Freezing one spin at a time: a lower bound for the dication of o-divinylbenzene in the Hubbard model

The neutral parent is C₁₀H₁₀, with the SMILES C=Cc1ccccc1C=C. Its 10 carbons, numbered in that order, have one π orbital each, and the 10 bonds are 1–2–…–10 and 3–8. The Hamiltonian is H = −t Σ hᵢⱼ + U Σ nᵢ↑nᵢ↓, where hᵢⱼ = Σσ (c†ᵢσ cⱼσ + h.c.) hops along a bond. Here t = 1 and U = 4, so energies are in units of t.

We bound E₀, the lowest energy of this finite lattice model with eight π electrons, from below using only 10×10 matrices.

Bounds are rounded outwards (lower ones down, upper ones up), unless marked “about”. Gaps and percentages come from the printed numbers.

The Hückel levels are ±2.247, ±1.414 (twice), ±0.802 and ±0.555, so eight free electrons close a shell below a gap of 0.247. Minimizing the one-body part and the interaction separately gives about −11.75. From above, the best determinant found, which breaks spin symmetry with |n↑ − n↓| up to 0.77, gives −6.194 and a Lanczos vector of spin 1 over 44,100 determinants gives E₀ ≤ −7.524, a correlation energy of 1.330.

Every multiplet has a state with four electrons of each spin. Write H = H↑ + H↓, where H↑ has the up spins' one-body terms and half of the interaction. The down electrons don't move in H↑ (a Falicov–Kimball model), so its minimum is found by freezing them on four atoms, raising those by 2, and filling the lowest four levels. H↓ has the same minimum. There are 210 patterns, in 110 symmetry classes, and all were bounded in interval arithmetic in 0.01 s. These are the lowest eight and the highest two. A bond is cut if just one of its ends holds a frozen electron.

frozen on | equivalent patterns | bonds cut | moving electrons there | energy ≥
{1, 2, 4, 10} | 2 | 4 | 0.39 | −4.2992
{1, 2, 6, 10} | 2 | 4 | 0.39 | −4.2731
{1, 2, 8, 10} | 2 | 5 | 0.43 | −4.2434
{1, 2, 7, 10} | 2 | 4 | 0.40 | −4.2031
{1, 2, 4, 6} | 2 | 5 | 0.47 | −4.1886
{1, 4, 6, 10} | 2 | 6 | 0.46 | −4.1809
{1, 5, 6, 10} | 1 | 4 | 0.43 | −4.1784
{1, 2, 5, 10} | 2 | 4 | 0.42 | −4.1777
{3, 4, 5, 8} | 2 | 4 | 0.59 | −3.5294
{3, 4, 7, 8} | 1 | 4 | 0.66 | −3.5000

With {1, 2, 4, 10} frozen, the filled levels are −2.048, −1.255, −0.732 and −0.264, and the next is 0.836. Before rounding, the filled levels add up to the table's first energy, so E₀ ≥ 2×(−4.2992) = −8.5984. That closes 75% of the distance from −11.75 to the upper bound and leaves 81% of the correlation energy.

Nothing yet makes the frozen and the moving electrons share one density, as the two spins do at Sᶻ = 0 in any multiplet. Adding Σ wᵢ(nᵢ↑ − nᵢ↓) to H↑ and subtracting it from H↓ leaves H unchanged, and keeps the halves mirror images. A moving electron now pays wᵢ and a frozen one −wᵢ. The table gives mean densities per spin and atom for the pattern above, each rounded on its own, and tuned values of w, with w₁ = 0.

equivalent atoms | frozen | moving | trial state | w
1, 10 | 1 | 0.06 | 0.42 | 0
2, 9 | 1/2 | 0.42 | 0.41 | 0.11
3, 8 | 0 | 0.57 | 0.39 | 0.14
4, 7 | 1/2 | 0.39 | 0.38 | 0.1
5, 6 | 0 | 0.56 | 0.40 | 0.12

lowest patterns now | bonds cut | filled levels' sum ≥ | Σw over the pattern | energy ≥
{1, 2, 4, 6} | 5 | −3.7697 | 0.33 | −4.0997
{1, 2, 6, 8} | 6 | −3.7292 | 0.37 | −4.0992
{1, 2, 6, 9} | 5 | −3.7588 | 0.34 | −4.0988
{1, 2, 4, 8} | 6 | −3.7472 | 0.35 | −4.0972
{3, 4, 6, 7} | 5 | −3.6338 | 0.46 | −4.0938
{3, 5, 6, 8} | 6 | −3.5726 | 0.52 | −4.0926

So E₀ ≥ 2×(−4.0997) = −8.1994, and the gap shrinks by 37%, to 51% of the correlation energy. For other U and electron numbers N the same steps give:

U | N | a lowest pattern at w = 0 | bonds cut | E₀ ≥ | with tuned w | E₀ ≤ (determinant)
−4 | 8 | {2, 4, 6, 8} | 9 | −22.072 | −21.932 | −20.217
0.5 | 8 | {1, 3, 8, 10} | 6 | −11.133 | −11.016 | −10.930
2 | 8 | {1, 2, 4, 10} | 4 | −9.656 | −9.471 | −8.584
8 | 8 | {1, 2, 4, 10} | 4 | −7.619 | −6.997 | −4.422
16 | 8 | {1, 2, 4, 10} | 4 | −6.944 | −6.426 | −3.834
4 | 6 | {1, 2, 10} | 2 | −9.151 | −8.517 | −6.955
4 | 10 | {1, 3, 5, 7, 9} | 10 | −6.699 | −6.699 | −4.659